An electron in a nanocrystal of cubic symmetry with 38 facets

In nm, the crystal is cut out by x ≤ 4, x + y + z ≤ 7 and 2x + y ≤ 10, with their images under every permutation and sign change of x, y and z. Bound the lowest eigenvalue λ of the continuum −∇² with hard walls, and the confinement energy 38.1λ/m meV for an effective mass of m = 0.13 electron masses.

Bounds are rounded outwards (lower ones down, upper ones up). Gaps, percentages and energies in meV come from the printed bounds.

facet | copies | corners | area | distance from (0, 0, 0) | copies×area/distance
x = 4 | 6 | (4, −2, −1), (4, −1, −2), (4, 1, −2), (4, 2, −1), (4, 2, 1), (4, 1, 2), (4, −1, 2), (4, −2, 1) | 14 | 4 | 21
x + y + z = 7 | 8 | (4, 1, 2), (4, 2, 1), (10/3, 10/3, 1/3), (2, 4, 1), (1, 4, 2), (1/3, 10/3, 10/3), (1, 2, 4), (2, 1, 4), (10/3, 1/3, 10/3) | 17√3/2 | 7√3/3 | 204/7
2x + y = 10 | 24 | (4, 2, −1), (10/3, 10/3, −1/3), (10/3, 10/3, 1/3), (4, 2, 1) | 8√5/9 | 2√5 | 32/3

The volume is 112 + 476/3 + 640/9 = 3076/9, and a ball of that volume has a lower level (Faber–Krahn), so λ ≥ 0.5246. A trial state that is constant on scaled copies of the surface gives λ ≤ π²Σ(area/distance)/(3×volume) ≈ π²×60.810/(3×341.78), at most 0.5854.

The section at height z or −z has the area S = 176/3 for 0 ≤ z ≤ 1/3, 58 + 4z − 6z² for 1/3 ≤ z ≤ 1, 62 − 4z − 2z² for 1 ≤ z ≤ 2, 82 − 20z + z² for 2 ≤ z ≤ 10/3 and 62 − 4z − 2z² for 10/3 ≤ z ≤ 4. By Faber–Krahn in the plane it costs at least V = (2.4048255…)²π/S, so the lowest level of −f″ + Vf is a lower bound. With each slab's least V, integrate −f″ + Vf = 0.501f downwards from f(4) = 0:

down to z | largest S | V ≥ | −f′/f
3.75 | 18.88 | 0.962 | 4.04
3.5 | 23.50 | 0.773 | 2.05
3.25 | 27.56 | 0.659 | 1.38
3 | 31.00 | 0.586 | 1.04
2.75 | 34.56 | 0.525 | 0.833
2.5 | 38.25 | 0.474 | 0.683
2.25 | 42.06 | 0.431 | 0.569
2 | 46.00 | 0.394 | 0.474
1.75 | 48.88 | 0.371 | 0.395
1.5 | 51.50 | 0.352 | 0.325
1.25 | 53.88 | 0.337 | 0.263
1 | 56.00 | 0.324 | 0.205
0.75 | 57.63 | 0.315 | 0.150
0.5 | 58.50 | 0.310 | 0.099
0.25 | 58.67 | 0.309 | 0.049
0 | 58.67 | 0.309 | 0.0010

With no node and f still growing at the middle, λ ≥ 0.501. Among states even under x → −x, y → −y and z → −z, Liu's Crouzeix–Raviart bound (13587 faces) puts the first two levels above 0.513 and 1.56. Given the second, Lehmann–Goerisch turns each Ritz upper bound into a lower one, here with polynomials on 192 tetrahedra:

degree | functions | lower | upper | gap/upper | time
2 | 250 | 0.5365 | 0.5428 | 1.2% | 30 ms
3 | 846 | 0.53854 | 0.53901 | 0.087% | 70 ms
4 | 2012 | 0.53868 | 0.53881 | 0.024% | 0.2 s
6 | 6822 | 0.538730 | 0.538751 | 0.0039% | 1.0 s

With 0.538730 ≤ λ ≤ 0.538751, the energy is 157.889 to 157.896 meV, of which Faber–Krahn proves 97% and the slices 93%. The lowest level that is odd under x → −x lies in [1.09942, 1.09981], by the same method, so it is 164.31 to 164.44 meV higher.